Free energy of a spin-1 Heisenberg cluster of six sites

Quantum spins a, b, c, d, e, f of size 1 have H = ΣJ S·S′ = a·b + a·c + a·d + a·e + a·f − (b·c + b·d + c·d). With ħ and Boltzmann's constant 1, bound F = −T ln Z at T = 2.

Bounds are rounded outwards (lower ones down, upper ones up), and the gaps between them come from the printed numbers.

There are 3⁶ = 729 states. With X = S(S + 1) = 2, the means mₙ of Hⁿ over them are m₁ = 0, m₂ = ΣJ²XX′/3 = (5×2² + 3×2²)/3 = 32/3 and, with four triangles, abc, abd, acd and bcd, m₃ = (2/3)ΣΠ(JX) − ΣJ³XX′/6 = (2/3)(−4×8) − 8/6 = −68/3. Exact integer traces give the next ones as 2960/9, −15140/9, 147736/9, −1049804/9.

Adding angular momenta, a·(b + c + d + e + f) ≥ −6, −c·(b + d) ≥ −2 and −b·d ≥ −1, so H ≥ −9. Likewise a·(b + c + d + e + f) ≤ 5 and −(b·c + b·d + c·d) ≤ 3, so H ≤ 8.

Z/729 is the mean over the spectrum of φ(x) = exp(−(1/2)x), whose derivatives alternate in sign. A Gauss, Radau or Lobatto rule replaces the spectrum by a few weighted nodes with the same first K moments. It fixes none, one or both of those two ends as nodes, and the others are the roots of an orthogonal polynomial. By Hermite's remainder it overestimates Z if it has a node at −9, and otherwise underestimates it.
K = 2: Radau gives (32/275) φ(−9) + (243/275) φ(32/27) ≈ 10.475 + 0.489, so F ≥ −17.973.
   Radau gives (6/7) φ(−4/3) + (1/7) φ(8) ≈ 1.669 + 0.003, so F ≤ −14.211.
K = 3: Lobatto gives 0.078246 φ(−9) + 0.8546 φ(9/46) + 0.06713 φ(8) ≈ 7.043 + 0.775 + 0.001, so F ≥ −17.297.
   Gauss, from the roots of 24x² + 51x − 256, gives 0.3453 φ(−4.497) + 0.6547 φ(2.372) ≈ 3.271 + 0.200, so F ≤ −15.672.
K = 4: Radau, from the roots of 3687x² − 2307x − 27308, gives 0.041150 φ(−9) + 0.46658 φ(−2.427) + 0.49227 φ(3.052) ≈ 3.704 + 1.570 + 0.107, so F ≥ −16.550.
   Radau, from the roots of 1266x² + 4944x − 10499, gives 0.2448 φ(−5.432) + 0.7279 φ(1.527) + 0.02730 φ(8) ≈ 3.701 + 0.339 + 0.0005, so F ≤ −15.976.
K = 5: Lobatto, from the roots of 142653x² + 114579x − 1096450, gives 0.03377 φ(−9) + 0.3715 φ(−3.203) + 0.5828 φ(2.400) + 0.01193 φ(8) ≈ 3.040 + 1.843 + 0.176 + 0.0002, so F ≥ −16.426.
   Gauss, from the roots of 9015x³ + 40044x² − 192869x − 222796, gives 0.11276 φ(−6.9953) + 0.5193 φ(−0.9955) + 0.3679 φ(3.549) ≈ 3.725 + 0.854 + 0.062, so F ≤ −16.253.
K = 6: Radau, from the roots of x³ + 0.684566x² − 19.0432x + 3.11524, gives 0.0245456 φ(−9) + 0.194029 φ(−4.79316) + 0.5109 φ(0.1648) + 0.2705 φ(3.944) ≈ 2.2095 + 2.1315 + 0.4705 + 0.0376, so F ≥ −16.341.
   Radau, from the roots of x³ + 6.1727x² − 14.635x − 39.067, gives 0.086631 φ(−7.4344) + 0.44816 φ(−1.7467) + 0.4597 φ(3.008) + 0.005471 φ(8) ≈ 3.565 + 1.073 + 0.102 + 0.0001, so F ≤ −16.295.

Twenty traces took 0.3 s. Gaps are relative to −T ln 729 − F, which is 3.14 at the last row's midpoint, and K = 11 is skipped.
K | F ≥ | F ≤ | gap
6 | −16.341 | −16.295 | 1.5%
7 | −16.3314 | −16.3215 | 0.32%
8 | −16.3260 | −16.3239 | 0.067%
9 | −16.32543 | −16.32506 | 0.012%
10 | −16.325222 | −16.325161 | 0.0019%
12 | −16.3252082 | −16.3252070 | 3.8×10⁻⁵%
For the lower bound at K = 6, the bond-by-bond floor −13 gives −16.416.

The susceptibility has χT = tr M²e^(−H/T)/Z, with M = ΣSᶻ. The same rules bound that trace, on the spectrum weighted by M², and it is divided by the opposite bound on Z. The mean of M² over all states is ΣX/3 = 4, that of M²H is (2/9)ΣJXX′ = 16/9, and higher powers of H give 1280/27, −640/9, 40688/27, −197312/27. With K = 12:
T | F ≥ | F ≤ | χT ≥ | χT ≤
8 | −53.457 | −53.456 | 3.826 | 3.827
4 | −27.900 | −27.899 | 3.792 | 3.793
2 | −16.326 | −16.325 | 4.129 | 4.130
1 | −11.859 | −11.858 | 5.083 | 5.088
1/2 | −10.22 | −10.19 | 5.93 | 6.28